A moment hierarchy for spins 2 on a Möbius ladder with 9 rungs

All 18 sites have spin s = 2. H = Σ J Sᵢ·Sⱼ over 27 bonds:
J = 2 on 1–10, 2–11, 3–12, 4–13, 5–14, 6–15, 7–16, 8–17, 9–18
J = 1 on the path 1–2–…–18, 1–18
It has 3.8×10¹² states and 36 site symmetries. Enclose its ground-state energy E₀.

Bounds are rounded outwards (lower ones down, upper ones up). Gaps and percentages come from the printed bounds.

Luttinger–Tisza. The matrix J has det(x − J) = (x + 4)(x + 1)²(x − 1)²(x − 4)(x³ + 6x² + 9x + 1)²(x³ − 6x² + 9x − 1)². Its lowest eigenvalue is −4, so J + μ ⪰ 0 for μ = 4. Then H + ½Σ μSᵢ² is a sum of squares, and E₀ ≥ −½Σ μ s(s+1) = −½(18×4×6) ≥ −216.00. With s² instead, unentangled states have ⟨H⟩ ≥ −144.00.

Or split H into solvable pieces and their symmetry images, and add up the minima. S(A) sums the spins on the sites A:
  S(1,9)·S(10,18) ≥ −4×(4 + 1) = −20 [9 images]
Pairs in several pieces get their full J: 2×1 = 2 on 1–10 (and pairs equivalent by symmetry). So E₀ ≥ −9×20 = −180. Luttinger–Tisza's optimum would make S(1,9)·S(10,18) ≈ −24.0, below its minimum.

Matrix-product states of spin 0 keeping 10, 30, 100 and 300 multiplets (29 s) certify E₀ ≤ −164.20, −164.90, −164.957 and −164.957. From below, minimize ⟨H⟩ over moments that obey ⟨O†O⟩ ≥ 0 for O in a growing span of operators, and two commutator conditions that any ground state meets. Quadratics are Sᵢ·Sⱼ, Sᵢ×Sⱼ and the symmetric traceless tensors SᵢᵃSⱼᵇ (also with i = j). Gaps are relative to the best trial energy, −164.957:
  the identity and the 18 spins, which is Luttinger–Tisza with the best μ (9 moments, <0.1 s): E₀ ≥ −216.00, gap 31%
  + quadratics on the 27 bonds (77 moments, 0.1 s): E₀ ≥ −166.35, gap 0.84%
  + quadratics on 63 pairs within distance 2 (210 moments, 0.2 s): E₀ ≥ −165.94, gap 0.60%
  + quadratics on all 153 pairs (398 moments, 1 s): E₀ ≥ −165.54, gap 0.35%
  + ⟨[H, Sᵢ·Sⱼ×Sₖ]⟩ = 0 (398 moments, 1 s): no gain at this precision
  + ⟨[O†, [H, O]]⟩ ≥ 0 (398 moments, 3 s): E₀ ≥ −165.41, gap 0.27%
  + Sᵢ(Sⱼ·Sₖ) and Sᵢ·Sⱼ×Sₖ on connected sites (1151 moments, 8 s): E₀ ≥ −165.040, gap 0.050%
So −9.1689 ≤ E₀/18 ≤ −9.1642. Entanglement gains at least −144 + 164.957 = 20.957, and the enclosure's width, 0.083, is 0.40% of that.

The quadratics gain 50.46 in reaching −165.54. That bound falls to −169.17 (7% of the gain lost) without Sᵢ·Sⱼ, falls to −195.71 (60% of the gain lost) without Sᵢ×Sⱼ and barely changes without the tensors.

Uncertified mean ⟨Sᵢ·Sⱼ⟩ in the last relaxation (trial state in brackets), for 135 of the 153 pairs:
  distance 1: −4.18 (−4.18) on 18 pairs like 1–2, −4.99 (−4.98) on 9 pairs like 1–10
  distance 2: 3.33 (3.34) on 18 pairs like 1–3, 3.75 (3.76) on 18 pairs like 1–9
  distance 3: −3.11 (−3.12) on 18 pairs like 1–4, −3.37 (−3.38) on 18 pairs like 1–8
  distance 4: 2.97 (2.99) on 18 pairs like 1–5
  distance 5: −2.99 (−3.01) on 18 pairs like 1–6
The pieces' gap of 9.1% arises as the trial state's unrounded correlations give S(1,9)·S(10,18) ≈ −18.3 against −20.

With ⟨H⟩ at most the trial energy, quadratics and commutators certify that in any ground state ⟨Sᵢ·Sⱼ⟩, averaged over the 18 pairs like 1–2, is in [−4.23, −4.1], below the unentangled limit −4. Likewise S(S+1) ≤ 2.1, so the total spin is at most 1. As no loop is frustrated, Lieb–Mattis does better, and gives exactly 0.